Eleven electrons in a two-dimensional parabolic dot

N = 11 electrons have H = Σ½(pᵢ² + rᵢ²) + ΣV(rᵢⱼ) on ℝ², in oscillator units, with V = 10/r for each of 55 pair distances r. The ratio of the oscillator length to the effective Bohr radius is thus 10. E is the ground-state energy.

Bounds are rounded outwards (lower ones down, upper ones up), and the constants in the tangent and Onsager bounds in the safe direction; a tiny safety margin can shift even round values. Gaps come from the printed numbers.

Filling shells gives 2 × 1 + 4 × 2 + 5 × 3 = 25 for V = 0, of which 24 is internal. Keeping fractions x of the internal kinetic energy and y of the trap leaves 24√(xy).

Tangent: convexity in r² gives 1/r ≥ 3/(2 × 4.85) − r²/(2 × 4.85³). Over 55 pairs that uses 11 × 10/4.85³ ≤ 0.96421 of the trap, so E ≥ 1 + 24√0.03579 + 825/4.85, at least 175.64.

Pairs: give them 0.9 of the kinetic energy and 0.99 of the trap, as 1.8p²/11 + 0.99r²/22 + 10/r each. Its levels are certified to be at least 3.2683 if even and 3.2755 if odd, and the Young diagram [2⁵,1] allows the most even pairs, (55 − 20)/2 = 17.5. So E ≥ 1 + 24√(0.1 × 0.01) + 17.5 × 3.2683 + 37.5 × 3.2755 ≥ 181.78. Giving them everything, as Hall and Post do, yields 182.11, which is better.

Onsager: centre a countercharge 11 on the centre of mass, ρ = 0, with surface density ∝ √(6.45² − ρ²). In the plane its potential is at least 8.25π(1 − ρ²/83.205)/6.45, and its self-energy is 36.3π/6.45. Spreading each electron on a sphere of radius 6.45/√33 costs at most √33/6.45. As field energy is positive, ΣV + 0.965884 × ½Σρᵢ² ≥ 10 × (26.5208 − 9.7970) up to rounding, so E ≥ 1 + 24√0.034116 + 167.2380, at least 172.67.

From above, average the C(6, 5) determinants of least quanta at internal frequency Ω. By relative quanta q, with 1/r in units of √(πΩ/2):
q | pairs | ⟨1/r⟩ | product
0 | 19/2 | 1 | 9.500
1 | 27 | 1/2 | 13.500
2 | 27/4 | 1/2 | 3.375
3 | 21/2 | 3/8 | 3.938
4 | 5/4 | 3/8 | 0.469
The sum is 30.782, so the energy is 1 + 12(Ω + 1/Ω) + 385.795√Ω, and Ω = 0.15 gives E ≤ 232.22.

Relative to the shift 232.22 − 25, the gaps are 27% for the tangent, 24% for pairs and 29% for Onsager, so 182.11 ≤ E ≤ 232.22.

For other N:
N | free | tangent point | tangent bound | radius | Onsager | Ω | upper
5 | 8 | 3.75 | 42.59 | 5.05 | 34.68 | 0.19 | 56.28
10 | 22 | 4.7 | 148.64 | 6.3 | 143.50 | 0.16 | 196.43
12 | 28 | 5 | 204.39 | 6.65 | 204.15 | 0.15 | 270.28
22 | 70 | 6.1 | 581.13 | 8.1 | 635.91 | 0.13 | 775.18